Three-photon Rabi model with a Kerr term: lowest level of a sector

A doublet (σz = ±1, σ₊ = σ₋† = |↑⟩⟨↓|) couples to an untruncated oscillator a. In units of a's quantum,
H = a†a + 0.25σz + 0.25a†²a² + 0.15(a³ + a†³)(σ₊ + σ₋).
Enclose the lowest energy E among the states that H connects to |1,↓⟩ (one quantum).

Bounds are rounded outwards (lower ones down, upper ones up). Gaps, misses and percentage errors come from the printed numbers.

a³σ₊ annihilates |1,↓⟩, and a†³σ₊ and a†³σ₋ alternately generate |1,↓⟩, |4,↑⟩, |7,↓⟩, |10,↑⟩, |13,↓⟩, …. In this chain d(n) = ⟨n|H|n⟩ and β(n) = ⟨n−1|H|n⟩², counting sites from 0.
|6j+1,↓⟩: d(2j) = (6j+1) − 0.25 + 0.25(6j+1)(6j) = 9j² + 7.5j + 0.75, β(2j) = 0.0225(6j+1)(6j)(6j−1).
|6j+4,↑⟩: d(2j+1) = (6j+4) + 0.25 + 0.25(6j+4)(6j+3) = 9j² + 16.5j + 7.25, β(2j+1) = 0.0225(6j+4)(6j+3)(6j+2).
Thus d = 0.75, 7.25, 17.25, 32.75, 51.75, 76.25, 104.25, 137.75, … and β = 0, 0.54, 4.725, 16.2, 38.61, 75.6, 130.815, 207.9, ….

For any weight q > 0, a link can lower the energy by at most qψ(n)² + (β/q)ψ(n−1)², by a completed square. So H ≥ diag R, with R(n) = d(n) − q(n) − β(n+1)/q(n+1) and q(0) = 0. The weights q(2j) = 0.25(6j+1)(6j) and q(2j+1) = 0.25(6j+4)(6j+3) give
R(2j) = 9j² + 7.5j + 0.75 − 0.25(6j+1)(6j) − 0.09(6j+2) = 5.46j + 0.57,
R(2j+1) = 9j² + 16.5j + 7.25 − 0.25(6j+4)(6j+3) − 0.09(6j+5) = 5.46j + 3.8.
So R = 0.57, 3.8, 6.03, 9.26, 11.49, … and E ≥ R(0) = 0.57.

Now keep sites 0 to 3 exact. Beyond site 3, R(n) ≥ R(4) = 11.49 ≥ x = 0.664, so there the pivots of H − x, eliminated inwards by p(n) = d(n) − x − β(n+1)/p(n+1), are at least q(n). From q(4) = 39, rounding down:
p(3): 32.086 − 38.61/39 → 31.096
p(2): 16.586 − 16.2/31.096 → 16.065
p(1): 6.586 − 4.725/16.065 → 6.2918
p(0): 0.086 − 0.54/6.2918 → 0.0001
All are positive, so E ≥ 0.664. The state ψ = (500, −58, 8, −1) has Σψ² = 253429 and Σdψ² = 187500 + 24389 + 1104 + 32.75 = 213025.75, and the links subtract 2(29000√0.54 + 464√4.725 + 8√16.2) ≥ 44702, so ⟨H⟩ ≤ (213025.75 − 44702)/253429 ≤ 0.6642.

The coupling lowers the level by S = d(0) − E ≈ 0.0858. Each row is a separate certificate, whose pivots keep more digits than the worked ones.
last site kept | lower (pivots) | upper (chain cut there) | gap/S | time
1 | 0.6620 | 0.6680 | 0.070 | 5 ms
2 | 0.66412 | 0.66430 | 0.0021 | 4 ms
3 | 0.6641727 | 0.6641767 | 4.7e-5 | 4 ms
4 | 0.664173617 | 0.664173695 | 9.1e-7 | 5 ms

The bound 0.57 misses by 110% of S, of which 48% is ⟨R⟩ − R(0) and 52% the dropped squares. Uncertified, ⟨a†a⟩ ≈ 1.04 and ⟨σz⟩ ≈ −0.973.

Second-order perturbation theory about site 0 gives 0.75 − 0.54/6.5 ≈ 0.666923, which is too high by 3.2% of S. Fourth order adds (0.54/6.5²)(0.54/6.5 − 4.725/16.5) ≈ −0.002598, and the sum, 0.664325, is too high by 0.18% of S. Without the odd links (rotating-wave approximation) the lowest level is the unpaired |1,↓⟩, at 0.75, which is too high by 100% of S.

With the couplings scaled by λ, new round weights, and the miss and S taken from each row's upper bound:
λ | bound from the least R | E | its miss/S
0.25 | 0.73875 | [0.74479, 0.74480] | 116%
0.5 | 0.7050 | [0.7290, 0.7291] | 115%
1.5 | 0.345 | [0.548, 0.549] | 101%
2 | 0.030 | [0.364, 0.365] | 87%
3 | −0.870 | [−0.439, −0.438] | 36%